Staging in an intercalation compound, with V₄, V₅, V₆, V₇, V₈, W and μ

Each gallery of an infinite layered host is empty or full, n = 0 or 1, and full galleries must be at least 4 apart. The energy is the sum over i of w = V₄nᵢ₋₄nᵢ + V₅nᵢ₋₅nᵢ + V₆nᵢ₋₆nᵢ + V₇nᵢ₋₇nᵢ + V₈nᵢ₋₈nᵢ + Wnᵢ₋₈nᵢ₋₄nᵢ − μnᵢ. Bound the least energy per gallery, E₀, over all sequences, for (V₄, V₅, V₆, V₇, V₈, W, μ) = (3, 2, 2, −1, 2, −1, 5), (3, 1, −1, −1, −1, −1, 5) and (1, 2, 1, 1, 1, 1, 6).

A sequence is a walk v → v′ on 19 states, the last eight symbols, and w(x) is the cost of appending x, with × if that is forbidden. For any function u, u(v′) − u(v) telescopes, so E₀ ≥ min [w + u(v′) − u(v)] over all steps. Any cycle's mean cost is an upper bound, and the best u reaches the minimum mean cycle.

For (3, 2, 2, −1, 2, −1, 5), no step is cheaper than appending 1 to 01000000, so E₀ ≥ −1 − 5 = −6.

v | w(0) | w(1)
00000000 | 0 | −5
00000001 | 0 | ×
00000010 | 0 | ×
00000100 | 0 | ×
00001000 | 0 | −2
00010000 | 0 | −3
00010001 | 0 | ×
00100000 | 0 | −3
00100001 | 0 | ×
00100010 | 0 | ×
01000000 | 0 | −6
01000001 | 0 | ×
01000010 | 0 | ×
01000100 | 0 | ×
10000000 | 0 | −3
10000001 | 0 | ×
10000010 | 0 | ×
10000100 | 0 | ×
10001000 | 0 | −1

Write the state as abdegmqr. A linear program finds the best polynomial u of each degree.
Karp's algorithm finds the cycle (0000001), which gives E₀ ≤ −6/7. Gaps are relative to the full range of the energy per gallery, from the minimum to the maximum mean cycle, 6/7.
Degree 1, 8 coefficients: u = (6g + 12m + 18q + 24r)/5 gives E₀ ≥ −6/5, a gap of 40%.
Degree 2, 18 coefficients: u = (6e + 12g + 18m + 24q + 30r + 6bm + 6bq − 6b − 16er)/7 gives E₀ ≥ −6/7. Then no excess Δ = w + u(v′) − u(v) + 6/7 is negative:

v | u | Δ(0) | Δ(1)
00000000 | 0 | 6/7 | 1/7
00000001 | 30/7 | 0 | ×
00000010 | 24/7 | 0 | ×
00000100 | 18/7 | 0 | ×
00001000 | 12/7 | 0 | 0
00010000 | 6/7 | 0 | 9/7
00010001 | 20/7 | 10/7 | ×
00100000 | 0 | 0 | 9/7
00100001 | 30/7 | 0 | ×
00100010 | 24/7 | 0 | ×
01000000 | −6/7 | 12/7 | 0
01000001 | 24/7 | 6/7 | ×
01000010 | 24/7 | 0 | ×
01000100 | 18/7 | 0 | ×
10000000 | 0 | 6/7 | 15/7
10000001 | 30/7 | 0 | ×
10000010 | 24/7 | 0 | ×
10000100 | 18/7 | 0 | ×
10001000 | 12/7 | 0 | 1

Δ vanishes along 10000001 → 00000010 → 00000100 → 00001000 → 00010000 → 00100000 → 01000000 → 10000001, which repeats (0000001), which is stage 7, so E₀ = (V₇ − μ)/7 = −6/7. No other cycle ties. A cheapest fault, …(0000001) 000010000001 (0000001)…, pays 9/7 on 00010000 → 00100001. Now vary μ alone. As E₀ is concave, certificates at the crossings and limits (not shown) prove the whole table.

a ground state | E₀ | range
(0) | 0 | μ ≤ −1
(0000001) | (−1 − μ)/7 | −1 ≤ μ ≤ 25/3
(00000010001) | (2 − 2μ)/11 | 25/3 ≤ μ ≤ 37/4
(000010001) | (5 − 2μ)/9 | 37/4 ≤ μ ≤ 16
(0001) | (4 − μ)/4 | μ ≥ 16

For (3, 1, −1, −1, −1, −1, 5), no step is cheaper than appending 1 to 00100000, so E₀ ≥ −1 − 5 = −6.

v | w(0) | w(1)
00000000 | 0 | −5
00000001 | 0 | ×
00000010 | 0 | ×
00000100 | 0 | ×
00001000 | 0 | −2
00010000 | 0 | −4
00010001 | 0 | ×
00100000 | 0 | −6
00100001 | 0 | ×
00100010 | 0 | ×
01000000 | 0 | −6
01000001 | 0 | ×
01000010 | 0 | ×
01000100 | 0 | ×
10000000 | 0 | −6
10000001 | 0 | ×
10000010 | 0 | ×
10000100 | 0 | ×
10001000 | 0 | −4

Karp's algorithm finds the cycle (0001), which gives E₀ ≤ −1. Gaps are relative to the full range, 1.
Degree 1, 8 coefficients: u = (6g + 12m + 18q + 24r)/5 gives E₀ ≥ −6/5, a gap of 20%.
Degree 2, 18 coefficients: u = d + 2e + 3g + 4m + 4q + 4r + ag + 2aq + 2ar + 2br − a gives E₀ ≥ −1. Then no excess Δ = w + u(v′) − u(v) + 1 is negative:

v | u | Δ(0) | Δ(1)
00000000 | 0 | 1 | 0
00000001 | 4 | 1 | ×
00000010 | 4 | 1 | ×
00000100 | 4 | 0 | ×
00001000 | 3 | 0 | 2
00010000 | 2 | 0 | 0
00010001 | 6 | 0 | ×
00100000 | 1 | 0 | 0
00100001 | 5 | 0 | ×
00100010 | 5 | 0 | ×
01000000 | 0 | 0 | 0
01000001 | 6 | 0 | ×
01000010 | 4 | 0 | ×
01000100 | 4 | 0 | ×
10000000 | −1 | 2 | 0
10000001 | 5 | 0 | ×
10000010 | 5 | 0 | ×
10000100 | 3 | 1 | ×
10001000 | 3 | 0 | 0

Δ vanishes along 00010001 → 00100010 → 01000100 → 10001000 → 00010001, which repeats (0001), which is stage 4, so E₀ = (V₄ + V₈ + W − μ)/4 = −1. The only other such cycle, (000001), shares no state with it, so there is no residual entropy. Now vary μ alone.

a ground state | E₀ | range
(0) | 0 | μ ≤ −1
(000001) | (−1 − μ)/6 | −1 ≤ μ ≤ 5
(0001) | (1 − μ)/4 | μ ≥ 5

For (1, 2, 1, 1, 1, 1, 6), no step is cheaper than appending 1 to 00000000, so E₀ ≥ −6.

v | w(0) | w(1)
00000000 | 0 | −6
00000001 | 0 | ×
00000010 | 0 | ×
00000100 | 0 | ×
00001000 | 0 | −5
00010000 | 0 | −4
00010001 | 0 | ×
00100000 | 0 | −5
00100001 | 0 | ×
00100010 | 0 | ×
01000000 | 0 | −5
01000001 | 0 | ×
01000010 | 0 | ×
01000100 | 0 | ×
10000000 | 0 | −5
10000001 | 0 | ×
10000010 | 0 | ×
10000100 | 0 | ×
10001000 | 0 | −3

Karp's algorithm finds the cycle (000010001), which gives E₀ ≤ −1. Gaps are relative to the full range, 1.
Degree 1, 8 coefficients: u = (a + 2b + 3d + 4e + 9g + 14m + 19q + 24r)/5 gives E₀ ≥ −6/5, a gap of 20%.
Degree 2, 18 coefficients: u = b + 2d + 3e + 3g + 4m + 4q + 5r + ag + aq − dr − er gives E₀ ≥ −1. Then no excess Δ = w + u(v′) − u(v) + 1 is negative:

v | u | Δ(0) | Δ(1)
00000000 | 0 | 1 | 0
00000001 | 5 | 0 | ×
00000010 | 4 | 1 | ×
00000100 | 4 | 0 | ×
00001000 | 3 | 1 | 0
00010000 | 3 | 0 | 0
00010001 | 7 | 0 | ×
00100000 | 2 | 0 | 0
00100001 | 6 | 0 | ×
00100010 | 6 | 0 | ×
01000000 | 1 | 0 | 0
01000001 | 6 | 0 | ×
01000010 | 5 | 0 | ×
01000100 | 5 | 0 | ×
10000000 | 0 | 1 | 1
10000001 | 5 | 0 | ×
10000010 | 5 | 0 | ×
10000100 | 4 | 0 | ×
10001000 | 4 | 0 | 1

Δ vanishes along 00010001 → 00100010 → 01000100 → 10001000 → 00010000 → 00100001 → 01000010 → 10000100 → 00001000 → 00010001, which repeats (000010001), with spacings 5 and 4, so E₀ = (V₄ + V₅ − 2μ)/9 = −1. Other cycles, such as (0000010001), have no excess either. In all, 14 steps on 13 states lie on such cycles. The largest eigenvalue of their adjacency matrix is the root 1.0758 of x¹⁰ − x − 1, whose logarithm, 0.073, is the residual entropy per gallery. Now vary μ alone.

a ground state | E₀ | range
(0) | 0 | μ ≤ 0
(000000001) | −μ/9 | 0 ≤ μ ≤ 9/5
(0000000010001) | (1 − 2μ)/13 | 9/5 ≤ μ ≤ 8/3
(0000010001) | (1 − μ)/5 | 8/3 ≤ μ ≤ 6
(000010001) | (3 − 2μ)/9 | 6 ≤ μ ≤ 15
(0001) | (3 − μ)/4 | μ ≥ 15